Three Coulomb attractions of strengths 4, 1 and 3 between masses 1, 2 and 4

In the 3D continuum (ħ = 1), three particles with masses 1, 2 and 4 have
H = p₁²/2 + p₂²/4 + p₃²/8 − 4/r₁₂ − 1/r₁₃ − 3/r₂₃.
E is the bottom of the spectrum at zero total momentum.

Final and intermediate bounds are rounded outwards (lower ones down, upper ones up), with their coefficients rounded in the safe direction and the minima after the result to the nearest. Gaps come from the printed bounds.

1. Pairs. If the momentum k is conjugate to a separation r, then ak² − g/r is a hydrogen atom, so at least −g²/(4a). A sum of such terms is at least the sum of their minima. If each particle splits its kinetic energy equally among its pairs, they get a = 3/8, 5/16, 3/16, and E ≥ −(16/(3/8) + 1/(5/16) + 9/(3/16))/4 = −352/15 ≥ −23.47.

2. Pairs at zero total momentum. Each of these momenta is conjugate to its pair's separation, and is squared using p₁ + p₂ + p₃ = 0:
k₁₂ = 0.77p₁ − 0.23p₂, k₁₂² = 0.77p₁² + 0.23p₂² − 0.1771p₃²
k₁₃ = 2p₁/3 − p₃/3, k₁₃² = 2p₁²/3 − 2p₂²/9 + p₃²/3
k₂₃ = 0.44p₂ − 0.56p₃, k₂₃² = −0.2464p₁² + 0.44p₂² + 0.56p₃²
The kinetic energy is at least 0.617k₁₂² + 0.157k₁₃² + 0.324k₂₃², term by term:
p₁²: 0.77·0.617 + (2/3)·0.157 − 0.2464·0.324 ≤ 1/2
p₂²: 0.23·0.617 − (2/9)·0.157 + 0.44·0.324 ≤ 1/4
p₃²: −0.1771·0.617 + (1/3)·0.157 + 0.56·0.324 ≤ 1/8
So E ≥ −(16/0.617 + 1/0.157 + 9/0.324)/4 ≥ −15.02.

3. Local energy. The positive ψ = exp(−8r₁₂/3 − 0.8r₁₃ − 4r₂₃) cancels every 1/r, and by Barta's inequality E is at least the least value of
Hψ/ψ = −16/3 − 0.4 − 6 − (32/15)·cos θ₁ − (16/3)·cos θ₂ − 0.8·cos θ₃,
where θᵢ is the triangle's angle at i. With unit vectors eᵢ along the opposite sides, taken round the triangle, Σ wᵢ cos θᵢ = w₁w₂w₃(Σ 1/wᵢ² − |Σ eᵢ/wᵢ|²)/2. Here that vector's length is at least 5/4 − 3/16 − 15/32 ≥ 0, so the cosine terms are largest on a line with particle 3 in the middle, where they give 16/3 + 32/15 − 0.8 = 20/3. So E ≥ −18.4.

4. A trial state. Any state's mean energy bounds E from above. Put r₁₂ = x + y, r₁₃ = x + z, r₂₃ = y + z, with volume r₁₂r₁₃r₂₃ dx dy dz. For the weight exp(−αx − βy − γz), let Π = αβγ. In units of 1/Π³, the overlap (the integral of 1) is 2(α + β + γ)(αβ + αγ + βγ) − 4Π, and the integral of 1/r₁₂ is 2α²β² + (α + β + γ)Π. By parts, ψ = e^(−F) has ⟨p²⟩ = ⟨∇²F⟩/2. Take ψ = exp(−3r₁₂/2 − r₁₃ − 5r₂₃/2).
ψ² has (α, β, γ) = (5, 8, 7), Π = 280 and overlap 2·20·131 − 4·280 = 4120. 1/r₁₂ gives 2·40² + 5600 = 8800, 1/r₁₃ gives 2·35² + 5600 = 8050 and 1/r₂₃ gives 2·56² + 5600 = 11872.
Then p₁² gives (3/2)·8800 + 8050 = 21250, p₂² gives (3/2)·8800 + (5/2)·11872 = 42880 and p₃² gives 8050 + (5/2)·11872 = 37730. The kinetic energy is (1/2)·21250 + (1/4)·42880 + (1/8)·37730 = 104245/4 and the net attraction is 4·8800 + 8050 + 3·11872 = 78866.
Multiplying the exponents by λ gives ⟨H⟩ ≤ 6.3256λ² − 19.142λ. At λ ≈ 1.513, E ≤ −19.142²/(4·6.3256) ≤ −14.48.

Result: −15.02 ≤ E ≤ −14.48. Relative to the trial state's total binding, 14.48, the gaps are 62.1% (equal shares), 3.7% (tuned shares) and 27.1% (local energy). A large basis gives −14.55 (uncertified), 0.47 above the lower bound and 0.07 below the upper.

In the trial state at λ = 1.513, ⟨p₁²⟩ ≈ 11.807, ⟨p₂²⟩ ≈ 23.825 and ⟨p₃²⟩ ≈ 20.964. The pair terms of step 2 then average:
12: 0.617·10.858 − 4·3.2317 ≈ −6.23, against the minimum −6.48
13: 0.157·9.5649 − 2.9562 ≈ −1.45, against the minimum −1.59
23: 0.324·19.314 − 3·4.3598 ≈ −6.82, against the minimum −6.94

Second case. Three particles with masses 1, 2 and 4 have
H = p₁²/2 + p₂²/4 + p₃²/8 − 4/r₁₂ − 3/r₁₃ − 3/r₂₃.

1. Pairs. If each particle splits its kinetic energy equally among its pairs, they get a = 3/8, 5/16, 3/16, and E ≥ −(16/(3/8) + 9/(5/16) + 9/(3/16))/4 = −448/15 ≥ −29.87.

2. Pairs at zero total momentum.
k₁₂ = 2p₁/3 − p₂/3, k₁₂² = 2p₁²/3 + p₂²/3 − 2p₃²/9
k₁₃ = 0.7p₁ − 0.3p₃, k₁₃² = 0.7p₁² − 0.21p₂² + 0.3p₃²
k₂₃ = 0.56p₂ − 0.44p₃, k₂₃² = −0.2464p₁² + 0.56p₂² + 0.44p₃²
The kinetic energy is at least 0.486k₁₂² + 0.352k₁₃² + 0.289k₂₃², term by term:
p₁²: (2/3)·0.486 + 0.7·0.352 − 0.2464·0.289 ≤ 1/2
p₂²: (1/3)·0.486 − 0.21·0.352 + 0.56·0.289 ≤ 1/4
p₃²: −(2/9)·0.486 + 0.3·0.352 + 0.44·0.289 ≤ 1/8
So E ≥ −(16/0.486 + 9/0.352 + 9/0.289)/4 ≥ −22.41.

3. Local energy. The positive ψ = exp(−8r₁₂/3 − 2.4r₁₃ − 4r₂₃) cancels every 1/r, and by Barta's inequality E is at least the least value of
Hψ/ψ = −16/3 − 3.6 − 6 − 6.4·cos θ₁ − (16/3)·cos θ₂ − 2.4·cos θ₃,
where θᵢ is the triangle's angle at i. With unit vectors eᵢ along the opposite sides, taken round the triangle, Σ wᵢ cos θᵢ = w₁w₂w₃(Σ 1/wᵢ² − |Σ eᵢ/wᵢ|²)/2. Here that vector's length is at least 5/12 − 5/32 − 3/16 ≥ 0, so the cosine terms are largest on a line with particle 3 in the middle, where they give 6.4 + 16/3 − 2.4 = 28/3. So E ≥ −24.27.

4. A trial state. Take ψ = exp(−3r₁₂/2 − 3r₁₃/2 − 5r₂₃/2).
ψ² has (α, β, γ) = (6, 8, 8), Π = 384 and overlap 2·22·160 − 4·384 = 5504. 1/r₁₂ gives 2·48² + 8448 = 13056, 1/r₁₃ gives 2·48² + 8448 = 13056 and 1/r₂₃ gives 2·64² + 8448 = 16640.
Then p₁² gives (3/2)·13056 + (3/2)·13056 = 39168, p₂² gives (3/2)·13056 + (5/2)·16640 = 61184 and p₃² gives (3/2)·13056 + (5/2)·16640 = 61184. The kinetic energy is (1/2)·39168 + (1/4)·61184 + (1/8)·61184 = 42528 and the net attraction is 4·13056 + 3·13056 + 3·16640 = 141312.
Multiplying the exponents by λ gives ⟨H⟩ ≤ 7.7268λ² − 25.674λ. At λ ≈ 1.661, E ≤ −25.674²/(4·7.7268) ≤ −21.32.

Result: −22.41 ≤ E ≤ −21.32. Relative to the trial state's total binding, 21.32, the gaps are 40.1% (equal shares), 5.1% (tuned shares) and 13.8% (local energy). A large basis gives −21.38 (uncertified).

Since ⟨k²⟩ ≥ ⟨1/r⟩², step 2 also shows that the true ground state has Σ a(⟨1/r⟩ − g/(2a))² ≤ 22.41 − 21.32 = 1.09. Hence
⟨1/r₁₂⟩ lies within √(1.09/0.486) of 4/(2·0.486), so between 2.61 and 5.62; the trial state has 3.94.
⟨1/r₁₃⟩ lies within √(1.09/0.352) of 3/(2·0.352), so between 2.50 and 6.03; the trial state has 3.94.
⟨1/r₂₃⟩ lies within √(1.09/0.289) of 3/(2·0.289), so between 3.24 and 7.14; the trial state has 5.02.

Third case. Three particles with masses 1, 2 and 4 have
H = p₁²/2 + p₂²/4 + p₃²/8 − 4/r₁₂ − 4/r₁₃ − 1/r₂₃.

1. Pairs. If each particle splits its kinetic energy equally among its pairs, they get a = 3/8, 5/16, 3/16, and E ≥ −(16/(3/8) + 16/(5/16) + 1/(3/16))/4 = −24.8.

2. Pairs at zero total momentum.
k₁₂ = 0.46p₁ − 0.54p₂, k₁₂² = 0.46p₁² + 0.54p₂² − 0.2484p₃²
k₁₃ = 0.57p₁ − 0.43p₃, k₁₃² = 0.57p₁² − 0.2451p₂² + 0.43p₃²
k₂₃ = 2p₂/3 − p₃/3, k₂₃² = −2p₁²/9 + 2p₂²/3 + p₃²/3
The kinetic energy is at least 0.531k₁₂² + 0.498k₁₃² + 0.127k₂₃², term by term:
p₁²: 0.46·0.531 + 0.57·0.498 − (2/9)·0.127 ≤ 1/2
p₂²: 0.54·0.531 − 0.2451·0.498 + (2/3)·0.127 ≤ 1/4
p₃²: −0.2484·0.531 + 0.43·0.498 + (1/3)·0.127 ≤ 1/8
So E ≥ −(16/0.531 + 16/0.498 + 1/0.127)/4 ≥ −17.54.

3. Local energy. The positive ψ = exp(−8r₁₂/3 − 3.2r₁₃ − 4r₂₃/3) cancels every 1/r, and by Barta's inequality E is at least the least value of
Hψ/ψ = −16/3 − 6.4 − 2/3 − (128/15)·cos θ₁ − (16/9)·cos θ₂ − (16/15)·cos θ₃,
where θᵢ is the triangle's angle at i. With unit vectors eᵢ along the opposite sides, taken round the triangle, Σ wᵢ cos θᵢ = w₁w₂w₃(Σ 1/wᵢ² − |Σ eᵢ/wᵢ|²)/2. Here that vector's length is at least 15/16 − 15/128 − 9/16 ≥ 0, so the cosine terms are largest on a line with particle 3 in the middle, where they give 128/15 + 16/9 − 16/15 = 416/45. So E ≥ −21.65.

4. A trial state. Take ψ = exp(−5r₁₂/2 − 7r₁₃/2 − 3r₂₃).
ψ² has (α, β, γ) = (12, 11, 13), Π = 1716 and overlap 2·36·431 − 4·1716 = 24168. 1/r₁₂ gives 2·132² + 61776 = 96624, 1/r₁₃ gives 2·156² + 61776 = 110448 and 1/r₂₃ gives 2·143² + 61776 = 102674.
Then p₁² gives (5/2)·96624 + (7/2)·110448 = 628128, p₂² gives (5/2)·96624 + 3·102674 = 549582 and p₃² gives (7/2)·110448 + 3·102674 = 694590. The kinetic energy is (1/2)·628128 + (1/4)·549582 + (1/8)·694590 = 2153133/4 and the net attraction is 4·96624 + 4·110448 + 102674 = 930962.
Multiplying the exponents by λ gives ⟨H⟩ ≤ 22.273λ² − 38.520λ. At λ ≈ 0.8647, E ≤ −38.520²/(4·22.273) ≤ −16.65.

Result: −17.54 ≤ E ≤ −16.65. Relative to the trial state's total binding, 16.65, the gaps are 48.9% (equal shares), 5.3% (tuned shares) and 30.0% (local energy). A large basis gives −16.77 (uncertified).

Since ⟨k²⟩ ≥ ⟨1/r⟩², step 2 also shows that the true ground state has Σ a(⟨1/r⟩ − g/(2a))² ≤ 17.54 − 16.65 = 0.89. Hence
⟨1/r₁₂⟩ lies within √(0.89/0.531) of 4/(2·0.531), so between 2.47 and 5.07; the trial state has 3.46.
⟨1/r₁₃⟩ lies within √(0.89/0.498) of 4/(2·0.498), so between 2.67 and 5.36; the trial state has 3.95.
⟨1/r₂₃⟩ lies within √(0.89/0.127) of 1/(2·0.127), so between 1.28 and 6.59; the trial state has 3.67.